Dicke model of 10 + 5 + 1 qubits

Qubits with Pauli matrices X, Y, Z form groups of N = 10, 5 and 1, and Σₛ sums over group s. They couple to an untruncated mode through q = a + a† and yₛ = ΣₛXᵢ/√Nₛ. In units of a's quantum,
H = a†a + 0.25Σ₁Zᵢ + 0.75Σ₂Zᵢ + 2Σ₃Zᵢ + 0.4qy₁ + 0.5qy₂ + 0.5qy₃.
Enclose the ground energy E over all spin sectors, and ⟨q²⟩.

Bounds are rounded outwards (lower ones down, upper ones up), and product states' energies are rounded up. Gaps come from the printed numbers.

With |A|² = A†A, a†a = |a − a†|²/4 + q²/4 − 1/2, so the commuting coordinates x = (q, y₁, y₂, y₃) have the potential xᵀKx/4, with K = [1, 0.8, 1, 1; 0.8, 0, 0, 0; 1, 0, 0, 0; 1, 0, 0, 0]. The qubits' splittings are Δ = 0.5, 1.5, 4. If each group were an oscillator (Holstein–Primakoff), the squared frequencies would be the eigenvalues of diag(1, 0.5, 1.5, 4)(K + diag(0, 0.5, 1.5, 4)), so z⁴ − 19.5z³ + 53.2425z² − 9.3475z − 10.77 = 0 and z ≈ −0.352, 0.637, 2.95, 16.3. A negative root means that ⟨X⟩ = 0 is unstable at large N, so there is no estimate. A product state with ⟨X⟩ = 0.93, 0.83, 0.78, and each mode in its best Gaussian state, gives E ≤ −10.4837. Ritz's method on 1092 permutation-symmetric states about it gives E ≤ −10.5334, a gain of C ≈ 0.0497.

From below, subtract |A|²/4 for one operator A on each mode and each qubit, as if the ground state were a Gaussian in x.
For a: A = (a − a†) + 0.873q + 1.002y₁ + 0.621y₂ + 0.298y₃. Its commutator leaves (0.873 − 1)/2 = −0.0635.
For a qubit of group 1: A = −icY + 1.163(X − y₁/√10) + (0.193q + 0.437y₁ − 0.136y₂ − 0.023y₃)/√10. Its own X has the weight 1.163 + (0.437 − 1.163)/10 = 1.0904, so c = 0.5/1.0904 ≈ 0.45855 makes the commutator supply 0.25Z. In the sum over the group, Σ(X − y/√N)² = N − y² and its cross terms cancel, so the group costs 10(c² + 1.163²)/4 ≤ 3.9071.
For a qubit of group 2: A = −icY + 1.643(X − y₂/√5) + (0.33q − 0.376y₁ + 1.512y₂ − 0.03y₃)/√5. Its own X has the weight 1.643 + (1.512 − 1.643)/5 = 1.6168, so c = 1.5/1.6168 ≈ 0.92776, and the cost is 5(c² + 1.643²)/4 ≤ 4.4503.
For the single qubit: A = −icY + 0.299q − 0.119y₁ − 0.056y₂ + 2.517y₃, with c = 4/2.517. Adding 2.536²(y₃² − 1)/4 = 0 makes its cost (c² + 2.536²)/4 ≤ 2.2393.
Let W's rows be the linear forms in x that end each A. What is left of K is
K + diag(0, 1.163², 1.643², 2.536²) − WᵀW = [0.002321, 0.000574, 0.001899, 0.001602; 0.000574, 0.002059, −0.000962, −0.000302; 0.001899, −0.000962, 0.006032, −0.001874; 0.001602, −0.000302, −0.001874, 0.005774].
That is positive semidefinite, with the nonzero pivots 0.0023, 0.0019, 0.0034, 3.8e-4, so E ≥ −0.0635 − 3.9071 − 4.4503 − 2.2393 = −10.6602.

With more digits, and with parts of W left out:
restriction | lower bound | gap/C | time
no x in the mode's A (adiabatic) | −10.984 | 9.1 | 20 ms
W diagonal | −12.887 | 47 | 20 ms
no q in the qubits' A | −10.800 | 5.4 | 20 ms
no y in the mode's A | −10.974 | 8.9 | 20 ms
no restriction | −10.6541 | 2.4 | 20 ms

Re-optimized squares give H + 0.05q² ≥ −9.659 and H − 0.05q² ≥ −12.3353. Subtracting E ≤ −10.5334 and dividing shows 17.488 ≤ ⟨q²⟩ ≤ 36.038 in the ground state, where a's vacuum has 1.

With one thing changed, and C taken afresh in each row:
change | product state's ⟨X⟩ | its energy | oscillator estimate | E | gap/C
mode–qubit couplings × 0.25 | 0, 0, 0 | −8.250000 | −8.266716 | [−8.266689, −8.266677] | 7.2e-4
× 0.5 | 0, 0, 0 | −8.25000 | −8.32859 | [−8.32766, −8.32724] | 0.0054
× 0.75 | 0.663, 0.463, 0.401 | −8.390 | unstable | [−8.612, −8.559] | 0.31
× 1.5 | 0.988, 0.967, 0.953 | −19.680 | unstable | [−19.783, −19.692] | 7.6
× 2 | 0.996, 0.989, 0.985 | −33.7978 | unstable | [−33.8645, −33.8019] | 15
each N × 4 | 0.93, 0.83, 0.78 | −41.935 | unstable | [−42.101, −41.982] | 2.5
each N × 20 | 0.93, 0.83, 0.78 | −209.675 | unstable | [−209.840, −209.722] | 2.5